Quantum bond vibrations in a C₂₂H₁₆²⁺ skeleton with four six-membered rings

In a Su–Schrieffer–Heeger model without Coulomb terms, 20 π electrons in all, each of spin ½, move on 22 carbon atoms, bonded along 1–2–3–4–5–6–1, 3–10–9–8–7–4, 7–11–12–13–14–15–16–11, 12–17–18–19–20–21–22–17. The one-electron matrix h has −t on each of the 25 bonds, and each t is the coordinate of its own untruncated oscillator, with the potential (t − 1)²/κ and the quantum ω. In units of an unstrained bond's hopping, κ = 0.6 and ω = 0.05. Enclose the ground energy E, counted from the free oscillators' zero-point energy.

Bounds are rounded outwards (lower ones down, upper ones up), and both terms of a bond's energy are rounded so as to lower it. The tables' gaps come from the printed numbers.

At t = 1, det(x + h) = (x − 1)³(x + 1)³(x² − 2)(x¹⁴ − 20x¹² + 157x¹⁰ − 614x⁸ + 1252x⁶ − 1265x⁴ + 539x² − 72). The occupied Hückel levels are −2.458, −2.234, −1.935, −1.639, −1.414, −1.314, −1.000, −1.000, −1.000, −0.756, which before rounding give −29.499. A Lewis structure that doubles 1–2, 3–10, 4–7, 5–6, 8–9, 11–16, 12–13, 14–15, 17–22, 18–19, at t = 1.6, gives E ≤ −10·2.6 = −26.

At any geometry the electrons' energy is at least −tr|X| − 2μ, with X = h − μ, and tr|X| ≤ tr(A + XA⁻¹X)/2 for every matrix A > 0. That is quadratic in the t's, so H lies above a set of softened harmonic oscillators. For μ = 0 and a diagonal A, each atom adds −A/2. A bond gains −ct², with c the mean of 1/A on its two atoms, and its ground energy is −c/(1 − κc) + (ω/2)(√(1 − κc) − 1).
A = 2.1, as in McClelland's bound, gives E ≥ −22·1.05 − 25(0.6667 + 0.0039) = −39.865. Better, take A = 2 on the 16 atoms with two bonds and 2.4 on the six atoms with three bonds:
twelve bonds of type 2–2: c = 1/2, 1 − κc = 7/10, energy −0.7143 − 0.0041
eight bonds of type 2–3: c = 11/24, 1 − κc = 29/40, energy −0.6322 − 0.0038
five bonds of type 3–3: c = 5/12, 1 − κc = 3/4, energy −0.5556 − 0.0034
So E ≥ −(16·2 + 6·2.4)/2 − 12·0.7184 − 8·0.636 − 5·0.559 = −39.7038.

From above, relaxing the bonds to t = 1 + κp, with p the bond order, moves the levels to −3.26, −3.01, −2.66, −2.25, −1.90, −1.78, −1.42, −1.39, −1.37, −1.06, at an elastic cost of 5.355. From the unrounded levels, that determinant gives E ≤ −34.839, and mixing in states with one phonon and one electron–hole pair gives E ≤ −34.883 (40 ms). The unrounded levels' HOMO–LUMO gap goes from 0.265 to 0.457. The tables give upper minus lower bound relative to the upper bound's gain over Hückel, here 5.384. The choice A = |X|, with μ at the Fermi level, makes the inequality exact at one geometry. At the relaxed one its diagonal is 1.87, 1.78, 2.16, 2.12, 1.80, 1.85, 2.06, 1.79, 1.88, 1.73, 2.09, 2.07, 1.83, 1.83, 1.86, 1.81, 2.13, 1.81, 1.88, 1.84, 1.88, 1.81. The first two rows are worked above, and each later bound is a separate certificate with a full matrix A.
A | E ≥ | gap
a number | −39.865 | 93%
by number of bonds | −39.7038 | 90%
|X| with every t ≈ 1.35 | no bound: the oscillators are unstable | undefined
|X| at the relaxed geometry | −35.088 | 3.8%
optimized (60 ms) | −35.069 | 3.5%

At the relaxed geometry the comparison potential touches the true one and is convex, so for classical nuclei that geometry is the global minimum (to 10⁻⁶ in energy). The optimized A leaves frequencies of 0.45 to 0.83 times ω. Against the determinant it loses 0.230, 5.7% of that in the potential's minimum and 94.3% in zero-point energy, while the phonon admixture gains 0.044. Uncertified:
bonds | Hückel p | relaxed t | mean t in the lower bound
1–2 | 0.62 | 1.38 | 1.38
1–6 | 0.68 | 1.41 | 1.40
2–3 | 0.56 | 1.34 | 1.34
3–4 | 0.53 | 1.31 | 1.31
3–10 | 0.54 | 1.33 | 1.32
4–5 | 0.62 | 1.39 | 1.37
4–7 | 0.45 | 1.25 | 1.26
5–6 | 0.60 | 1.36 | 1.36
7–8 | 0.46 | 1.25 | 1.28
7–11 | 0.55 | 1.35 | 1.33
8–9 | 0.73 | 1.45 | 1.44
9–10 | 0.57 | 1.33 | 1.34
11–12 | 0.44 | 1.26 | 1.27
11–16 | 0.53 | 1.30 | 1.32
12–13 | 0.61 | 1.37 | 1.36
12–17 | 0.45 | 1.26 | 1.26
13–14 | 0.68 | 1.41 | 1.41
14–15 | 0.58 | 1.33 | 1.34
15–16 | 0.73 | 1.45 | 1.43
17–18, 17–22 | 0.57 | 1.35 | 1.34
18–19, 21–22 | 0.69 | 1.42 | 1.42
19–20, 20–21 | 0.64 | 1.39 | 1.38

one change | range of relaxed t | E ≥, relaxed A | E ≥, optimized A | E ≤ | gap
ω = 0.03 | as above | −34.989 | −34.981 | −34.866 | 2.1%
ω = 0.3 | as above | −36.326 | −35.997 | −35.056 | 17%
ω = 0.5 | as above | −37.317 | −36.626 | −35.164 | 26%
ω = 1 | as above | −39.794 | −38.010 | −35.372 | 45%
κ = 0.1 | 1.04 to 1.07 | −30.434 | −30.433 | −30.396 | 4.1%
κ = 0.2 | 1.09 to 1.15 | −31.367 | −31.364 | −31.294 | 3.9%
κ = 0.3 | 1.13 to 1.22 | −32.298 | −32.292 | −32.191 | 3.8%
κ = 1.2 | 1.47 to 1.94 | unstable | −40.648 | −40.275 | 3.5%
κ = 1.5 | 1.56 to 2.19 | unstable | −43.494 | −42.977 | 3.8%